Lowest level of an octomino with free, hard and attractive walls

A B ·
C D E
F G H

In the union of these 8 unit squares, a particle has the energy ∫|∇ψ|² + ∮αψ², so that ∂ψ/∂n + αψ = 0 on the boundary. Here α = −0.5 along the bottom of FGH; α = ∞ (hard, ψ = 0) along the top of AB and the right of EH; and α = 0 (free, or Neumann) on every other wall. Bound the lowest eigenvalue λ, in the continuum, and decide its sign. How does λ respond to a change of one wall?

Bounds are rounded outwards (lower ones down, upper ones up). Gaps come from the printed numbers.

Along a straight run of squares, the energy per unit probability is at least the lowest level of an interval with the same length and end coefficients.

direction | runs | length | α at the ends | level ≥
along x | AB | 2 | 0, 0 | 0
along x | CDE, FGH | 3 | 0, ∞ | 0.2741
along y | ACF, BDG | 3 | −0.5, ∞ | −0.1843
along y | EH | 2 | −0.5, 0 | −0.3599

No square's two runs are cheaper than A's, so slicing gives λ ≥ −0.1843.

From above, try a piecewise bilinear ψ with these corner values:

 0  0  0  ·
 5  4  3  0
10  9  5  0
17 15  9  0

Summed over A to H, ∫|∇ψ|² = (124 + 76 + 156 + 120 + 106 + 268 + 304 + 334)/6 = 248 and ∫ψ² = (244 + 148 + 1842 + 1050 + 196 + 5986 + 3400 + 604)/36 = 2245/6. The integral of ψ² is 1291/3 where α = −0.5. So λ ≤ 197/2245 ≤ 0.08776.

Hersch's method gives each shared edge its own number p, and adds p∫ψ² over that edge to the energy on one side and −p∫ψ² on the other, which changes nothing in total. Each square then separates into intervals with these Robin coefficients at their ends (α at walls), and λ is at least the lowest square's level. The table gives each interval's two coefficients and its ground state, with rounded constants and coordinates measured within the square, and adds up the exact levels, each rounded down.

square | x ends: ground state | y ends: ground state | level ≥
A | (0, 0.249): cos(0.479x) | (−1.051, ∞): sinh(0.393(1−y)) | 0.2296 − 0.1546 = 0.0750
B | (−0.249, 0): cosh(0.521(1−x)) | (−0.882, ∞): sin(0.588(1−y)) | −0.2712 + 0.3457 = 0.0745
C | (0, 0.261): cos(0.490x) | (−0.605, 1.051): sinh(0.407(1−y) + 0.41) | 0.2397 − 0.1656 = 0.0741
D | (−0.261, 0.733): cos(0.492x + 0.49) | (−0.567, 0.882): sinh(0.409(1−y) + 0.50) | 0.2419 − 0.1677 = 0.0742
E | (−0.733, ∞): sin(0.872(1−x)) | (−0.561, 0): cosh(0.827(1−y)) | 0.7595 − 0.6834 = 0.0761
F | (0, 0.292): cos(0.515x) | (−0.5, 0.605): sinh(0.437(1−y) + 0.91) | 0.2656 − 0.1910 = 0.0746
G | (−0.292, 0.901): sin(0.535(1−x) + 0.54) | (−0.5, 0.567): sinh(0.460(1−y) + 1.1) | 0.2865 − 0.2119 = 0.0746
H | (−0.901, ∞): sin(0.540(1−x)) | (−0.5, 0.561): sinh(0.464(1−y) + 1.2) | 0.2911 − 0.2152 = 0.0759

Hence λ ≥ 0.0741, set by C. Subdividing tightens this. Each row below uses the optimal p on its grid for the lower bound, and Rayleigh–Ritz with piecewise biquadratic functions for the upper one. The best trial state's kinetic energy is 0.673. Graded parts grow as 1:3:5:… from both ends.

parts per side | numbers p | functions | lower | upper | gap/kinetic energy | time
1 | 10 | 35 | 0.0747 | 0.0761 | 0.21% | 7 ms
2 equal | 52 | 135 | 0.07554 | 0.07594 | 0.059% | 10 ms
4 graded | 232 | 527 | 0.07579 | 0.07591 | 0.018% | 30 ms
8 graded | 976 | 2079 | 0.075875 | 0.075907 | 0.0048% | 80 ms
16 graded | 4000 | 8255 | 0.0758983 | 0.0759062 | 0.0012% | 0.3 s

The attraction is too weak to pull λ below zero, which the printed certificate is the first to prove.

With a single wall changed, the same two methods give these enclosures of λ, for each of the six walls.

wall | α | lower | upper
bottom of FGH | −0.5 → 0 | 0.5225 | 0.5226
top of AB | ∞ → 0 | −0.06135 | −0.06130
right of EH | ∞ → 0 | −0.2376 | −0.2374
right of B | 0 → ∞ | 0.1057 | 0.1077
left of ACF | 0 → ∞ | 0.8737 | 0.8738
top of E | 0 → ∞ | 0.1083 | 0.1100